A moment bootstrap for the Hubbard model with exchange on a chain with four-rings and four sites per cell at n = 1

Spin-½ electrons move on an infinite one-dimensional lattice with sites A, B, C and D in each cell. Each cell's bonds, with the far end's cell offset in brackets, are of four types:
  α: A–B, C–D
  β: A–C
  γ: B–D
  δ: D–B(1)
Coordination numbers are 2 for A and C, and 3 for B and D.

  H = Σ_bonds [−t T_ij + J S_i·S_j] + Σ_sites (U/2) q_i²,

with T_ij = Σ_σ (c†_iσ c_jσ + h.c.), q_i = n_i − 1 and S_i the spin at i. Here t = 1, J = −0.4 and U = 2. There is n = 1 electron per site, and e is the ground-state energy per site. Which families of operators raise the lower bound on e most?

Bounds on e are rounded outwards (lower ones down, upper ones up). Gaps and percentages come from the rounded bounds.

For any operators O_a, the matrix ⟨O_a† O_b⟩ is positive semidefinite. The expectation values (moments) of a ground state averaged over the symmetries of H, particle–hole included, obey this. So the least energy of all symmetric moments that do, and that have the given density, is a lower bound, which a sum of squares certifies. Sites are named by position, so B1 is site B of cell 1. The equations of motion
  [c↑(A0), H] = 2(n↓(A0) − ½) c↑(A0) − [c↑(B0) + c↑(C0)] − 0.2([S(B0) + S(C0)]·σ c(A0))↑,
  [c↑(B1), H] = −[c↑(D0) + c↑(A1) + c↑(D1)] + 2(n↓(B1) − ½) c↑(B1) − 0.2([S(D0) + S(A1) + S(D1)]·σ c(B1))↑
suggest which O to try, with σ the Pauli matrices.

Positive density matrices on single bonds, kept throughout, give e ≥ −1.8320. At that optimum the amplitudes g = ⟨c†_i↑ c_j↑⟩ around site B have Σg² = 3 × 0.496² ≈ 0.738, above Pauli's limit ⟨n↑⟩(1 − ⟨n↑⟩) = 0.500 × 0.500 ≈ 0.250. Operators are taken from windows: those of radius 0 to 3, counted in bonds, around the site A0 hold 1, 3, 5 and 8 sites. Taking as O every c_i and c†_i in the largest window gives −1.0322. That optimum has Σg² = 0.232² + 0.187² + 0.337² ≈ 0.202. The site is empty, spin up, spin down or doubly occupied with probabilities 0.0894, 0.4106, 0.4106 and 0.0894, for which Cauchy–Schwarz allows 0.4106(√0.0894 + √0.0894)² ≈ 0.147, so no state has these moments. Adding b_iσ = (2n_i,−σ − 1)c_iσ gives −0.9402. With windows of radius 0, 1, 2 and 3 this bound is −1.8320, −1.5242, −0.9661 and −0.9402.

Upper bounds come from trial states. Uncorrelated sites, filled at random so as to minimize just the on-site terms, have energy 0. A Hartree–Fock state (local spins up to 0.21, hardly any net spin) gives e ≤ −0.7631. Matrix-product states of bond dimension 16, 40 and 100 give e ≤ −0.8026, −0.8156 and −0.8159. A gap is the distance from a lower bound to −0.8159, relative to the energy 0.8159 gained over the uncorrelated sites.

Each round now tries every remaining family and keeps the best. One-site operators fill the window of radius 3, and the others that of radius 2, which has 5 bonds. Here a pair i, j is a bond; a triple i, j, k is any three connected sites; l is two bonds from i. Adjoints and all spin components are included. The 3-site ρ is the density matrix of the sites A0 B0 C0, A0 B0 D0, C0 D0 B1 and B0 D0 B1. A ground state also has ⟨[H, O]⟩ = 0, which is tried for number-conserving O of low degree whose equation needs no new moments. Each entry is the rise of the rounded lower bound, in percent of the distance 0.1243 from −0.9402 to the upper bound, and 0 stands for anything under 0.05.
family | new moments at first | round 1 | round 2 | round 3 | round 4 | round 5 | round 6
{n_i, n_i², S_i, c†_i c_j} | 82 | 28.9 | 0.6 | 0.4 | 0.4 | 0.2 | 0.4
{c_i c_i, c_i c_j} | 28 | 30.7 | 0.4 | 0 | 0.5 | 0 | 0.1
q_i c_j | 54 | 22.6 | 3.9 | 2.9 | 4.3 | kept | kept
S_i c_j | 61 | 58.5 | kept | kept | kept | kept | kept
c†_i c_j c_j | 50 | 23.7 | 4.2 | 3.0 | kept | kept | kept
S_i S_j | 16 | 0 | 0 | 0 | 0 | 0 | 0
q_i b_j | 54 | 10.3 | 1.3 | 1.0 | 1.4 | 0.6 | 0.6
q_i q_j c_k | 214 | 0 | 0 | 0 | 0.1 | 0.3 | 0.3
c_i c_j c_k | 57 | 0 | 0 | 0 | 0 | 0 | 0
c†_i c_l | 30 | 0 | 0 | 0 | 0 | 0 | 0
c_i c_l | 18 | 0 | 0 | 0 | 0 | 0 | 0
S_i c_l | 62 | 10.8 | 7.8 | kept | kept | kept | kept
3-site ρ | 148 | 38.6 | 2.9 | 2.1 | 3.3 | 1.7 | 1.6
⟨[H, O]⟩ = 0 | 0 | no equations | 0.5 | 1.7 | 2.4 | 2.7 | kept
Most of what 3-site ρ offered in round 1 is also supplied by S_i c_j. Most of what {c_i c_i, c_i c_j} offered in round 1 is also supplied by S_i c_j.

In the ladder each row adds to those above it. The last columns are some uncertified means at one optimum. Sums and limits use their unrounded values.
added | moments | largest matrix | seconds for this solve alone | lower bound | gap | q_i² on A and C | T_ij on α | T_ij on β | T_ij on γ | T_ij on δ | Σg² | its Cauchy–Schwarz limit
bonds only | 26 | 4 | <0.1 | −1.8320 | 125% | 0.438 | 1.985 | 1.985 | 1.985 | 1.985 | 0.738 | 0.246
c_i | 31 | 8 | <0.1 | −1.0322 | 27% | 0.179 | 0.928 | 1.289 | 0.747 | 1.347 | 0.202 | 0.147
b_i | 50 | 16 | <0.1 | −0.9402 | 15% | 0.258 | 0.906 | 1.201 | 0.775 | 1.196 | 0.178 | 0.208
S_i c_j | 111 | 26 | <0.1 | −0.8675 | 6.3% | 0.311 | 0.917 | 1.195 | 0.727 | 1.274 | 0.187 | 0.233
S_i c_l | 175 | 34 | <0.1 | −0.8578 | 5.1% | 0.319 | 0.900 | 1.177 | 0.759 | 1.290 | 0.191 | 0.234
c†_i c_j c_j | 255 | 44 | 0.1 | −0.8541 | 4.7% | 0.320 | 0.908 | 1.177 | 0.753 | 1.284 | 0.190 | 0.234
q_i c_j | 339 | 54 | 0.1 | −0.8487 | 4.0% | 0.324 | 0.904 | 1.176 | 0.763 | 1.285 | 0.191 | 0.236
⟨[H, O]⟩ = 0 | 339 | 54 | 0.1 | −0.8454 | 3.6% | 0.327 | 0.875 | 1.253 | 0.714 | 1.333 | 0.191 | 0.236
3-site ρ | 410 | 54 | 0.2 | −0.8434 | 3.4% | 0.330 | 0.878 | 1.256 | 0.705 | 1.330 | 0.190 | 0.236
all the others at once | 809 | 82 | 0.8 | −0.8392 | 2.9% | 0.341 | 0.899 | 1.252 | 0.672 | 1.327 | 0.189 | 0.236
A spin with three neighbours has Σ_j S_i·S_j ≥ −1.25. In the row 'bonds only', site B holds a spin with probability 0.562, which allows −0.703, yet the sum is −1.264. The later rows respect this to 0.01 at that site.

From the bound −0.8434 after round 6, leaving out c_i costs 0.0982; b_i costs 0.0226; S_i c_j costs 0.0221; S_i c_l costs 0.0062; c†_i c_j c_j costs 0.0043; q_i c_j costs 0.0035; ⟨[H, O]⟩ = 0 costs 0.0032; 3-site ρ costs 0.0020.

The gap 0.0233 of the best bound splits among the terms of H by the difference of their uncertified means:
term | coefficient per site | mean in the bound | in the best trial state | part of the gap
q_i² on A and C | 0.5 | 0.3406 | 0.3583 | 0.009
q_i² on B and D | 0.5 | 0.3815 | 0.3893 | 0.004
T_ij on α bonds | −0.5 | 0.8993 | 0.8422 | 0.029
S_i·S_j on α bonds | −0.2 | −0.0786 | −0.0826 | 0.001
T_ij on β bonds | −0.25 | 1.2523 | 1.3351 | −0.021
S_i·S_j on β bonds | −0.1 | −0.2023 | −0.2563 | 0.005
T_ij on γ bonds | −0.25 | 0.6717 | 0.6820 | −0.003
S_i·S_j on γ bonds | −0.1 | −0.0074 | −0.0404 | 0.003
T_ij on δ bonds | −0.25 | 1.3270 | 1.3444 | −0.004
S_i·S_j on δ bonds | −0.1 | −0.2547 | −0.2560 | 0.0001

Result: −0.8392 ≤ e ≤ −0.8159, a gap of 2.9%. The best mean-field energy found, −0.7631, is too high by 0.0528 to 0.0761.